Contact forces on a line: energy bounds for AAAABC with masses 1 : 6 : 4

Particles on a continuous line, at zero total momentum, have H = Σpᵢ²/2mᵢ − Σgᵢⱼ δ(xᵢ − xⱼ), with ħ = 1, masses m_A = 1, m_B = 6 and m_C = 4, and couplings g_AA = 0, g_AB = 2, g_AC = 3 and g_BC = 2. Like particles are bosons. Bound the bottom E of the spectrum of AAAABC, and test its stability.

Bounds given as decimals are rounded outwards (lower ones down, upper ones up), and decimal values of ε down. Percentages come from the printed numbers.

Pairs. If the kinetic energy is shared out as Σaᵢⱼpᵢⱼ², with pᵢⱼ conjugate to xᵢ − xⱼ, each attractive pair contributes at least −g²/4a. With μ the reduced mass, the naive a = 1/(10μ) drops the pairs' overall motion, and Hall and Post's a = (mᵢ + mⱼ)/(2μΣm) does not. Their optimized version also mixes spectators' momenta into each pᵢⱼ (particles are numbered alphabetically). Percentages are gaps to the best upper bound, relative to its size.
The attractive pairs AB, AC and BC get a = (7/60, 1/8, 1/24) and E ≥ 4 × (−60/7) + 4 × (−18) − 24 = −912/7 (225%), or a = (7/24, 25/112, 25/168) and E ≥ 4 × (−24/7) + 4 × (−252/25) − 168/25 ≥ −60.76 (52%). With p₁₅ = (p₁ − p₅)/2 − (93/245)(p₂ + p₃ + p₄) − (12/35)p₆, p₁₆ = (p₁ − p₆)/2 − (93/245)(p₂ + p₃ + p₄) − (12/35)p₅ and p₅₆ = (p₅ − p₆)/2, the shares can be a = (0.2598, 0.3864, 0.1445), rounded down, and E ≥ −45.61 (14%).

Orderings. Cut space into the orderings of the particles, and split each contact's g into shares y and y′ for the two orderings that meet there. In one ordering, give the particles numbers u that step up by y from left to right. Completing the squares |∂ᵢΨ + 2mᵢuᵢΨ|², with Σmu shifted to 0, absorbs those shares and leaves the energy ε = −2[Σmu² − (Σmu)²/Σm], so E ≥ min ε. One choice is y = g/2. Another is Barta's, 2mᵢuᵢ = −∂ᵢ ln ψ for ψ = exp(−Σκᵢⱼ|xᵢ − xⱼ|) with κ = μg, and then ε is ψ's local energy. Mirror images are counted together.
Here κ = 0 (AA), 12/7 (AB), 12/5 (AC) and 24/5 (BC).
ordering | ε for y = g/2 | 2mu from ψ | its ε
AAAABC | −16 | −144/35, −144/35, −144/35, −144/35, 72/35, 72/5 | −60.13
AAAACB | −30 | −144/35, −144/35, −144/35, −144/35, 24/5, 408/35 | −48.06
AAABAC | −342/7 | −144/35, −144/35, −144/35, −48/35, −24/35, 72/5 | −51.71
AAABCA | −99/4 | −144/35, −144/35, −144/35, −48/35, 48/5, 144/35 | −45.54
AAACAB | −507/7 | −144/35, −144/35, −144/35, 0, 24/35, 408/35 | −36.96
AAACBA | −127/4 | −144/35, −144/35, −144/35, 0, 288/35, 144/35 | −39.50
AABAAC | −306/7 | −144/35, −144/35, −24/5, −24/35, −24/35, 72/5 | −45.24
AABACA | −447/7 | −144/35, −144/35, −24/5, −24/35, 48/5, 144/35 | −39.07
AABCAA | −30 | −144/35, −144/35, −24/5, 24/5, 144/35, 144/35 | −38.66
AACAAB | −426/7 | −144/35, −144/35, −24/5, 24/35, 24/35, 408/35 | −31.61
AACABA | −502/7 | −144/35, −144/35, −24/5, 24/35, 288/35, 144/35 | −34.15
ABAAAC | −262/7 | −144/35, −288/35, −24/35, −24/35, −24/35, 72/5 | −40.74
ABAACA | −391/7 | −144/35, −288/35, −24/35, −24/35, 48/5, 144/35 | −864/25
ACAAAB | −327/7 | −144/35, −48/5, 24/35, 24/35, 24/35, 408/35 | −32.02
BAAAAC | −30 | −408/35, −24/35, −24/35, −24/35, −24/35, 72/5 | −38.19
Halving is limited by AAACAB, where u = (0, 0, 0, 3/2, 3, 4) and E ≥ −2[114 − 33²/14] = −507/7 (81%). Barta's choice is limited by AAAABC, and gives E ≥ −60.13 (50%).

Best shares. Maximizing min ε, with y + y′ ≥ g at each contact, is a convex problem, whose solution is rounded here. The last column compares its multipliers with the orderings' probabilities in the best one-term trial state, each rounded so that they add up to 1.
ordering | y | ε | probability
AAAABC | 0, 0, 0, 1.881, 1.266 | −40.27 | 0.044 / 0.034
AAAACB | 0, 0, 0, 2.128, 0.734 | −40.29 | 0.041 / 0.040
AAABAC | 0, 0, 1.587, 0.119, 1.687 | −40.29 | 0.047 / 0.037
AAABCA | 0, 0, 1.755, 1.132, 1.313 | −40.28 | 0.131 / 0.123
AAACAB | 0, 0, 1.713, 0.872, 0.53 | −40.26 | 0.042 / 0.046
AAACBA | 0, 0, 1.863, 0.868, 1.47 | −40.26 | 0.127 / 0.132
AABAAC | 0, 1.338, 0.413, 0, 1.809 | −40.27 | 0.037 / 0.032
AABACA | 0, 1.47, 0.245, 1.409, 1.191 | −40.30 | 0.109 / 0.105
AABCAA | 0, 1.617, 1, 1.591, 0 | −40.26 | 0.176 / 0.180
AACAAB | 0, 1.344, 1.287, 0, 0.662 | −40.28 | 0.033 / 0.040
AACABA | 0, 1.458, 1.137, 0.383, 1.338 | −40.29 | 0.105 / 0.114
ABAAAC | 1.117, 0.662, 0, 0, 1.91 | −40.27 | 0.021 / 0.020
ABAACA | 1.223, 0.53, 0, 1.542, 1.09 | −40.26 | 0.062 / 0.067
ACAAAB | 1.001, 1.656, 0, 0, 0.777 | −40.26 | 0.019 / 0.023
BAAAAC | 0.883, 0, 0, 0, 1.999 | −40.29 | 0.006 / 0.007
So E ≥ −40.30, and with six decimals in y, E ≥ −40.27 (0.57%, 0.1 s).

Upper bounds. The state exp(−Σ c × gap between neighbours) is continuous if each rate c depends only on the two groups that the gap separates, and an ordering then has weight Π1/c, as does its mirror image.
Barta's ψ has c = 144/35 (A|AAABC), 408/35 (B|AAAAC), 72/5 (C|AAAAB), 288/35 (AA|AABC), 432/35 (AB|AAAC), 96/7 (AC|AAAB), 576/35 (BC|AAAA), 432/35 (AAA|ABC) and 456/35 (AAB|AAC), and the weighted mean of its unrounded ε gives E ≤ −39.79. Rates (4.2, 12, 14, 8.2, 13, 14, 15, 12, 14) give −39.89, and a sum of six such terms gives −40.04 (12 s).

Result. The same method bounds the fragments, whose energies are the break-up thresholds. For the whole cluster, −40.27 ≤ E ≤ −40.04. The thresholds obey E(AAABC) ≥ −31.15, E(AABC) + E(AA) ≥ −22.16, E(AAAAC) ≥ −14.79 and E(ABC) + E(AAA) ≥ −13.36, and the rest are no lower than the last, so AAAABC is stable by at least 8.8.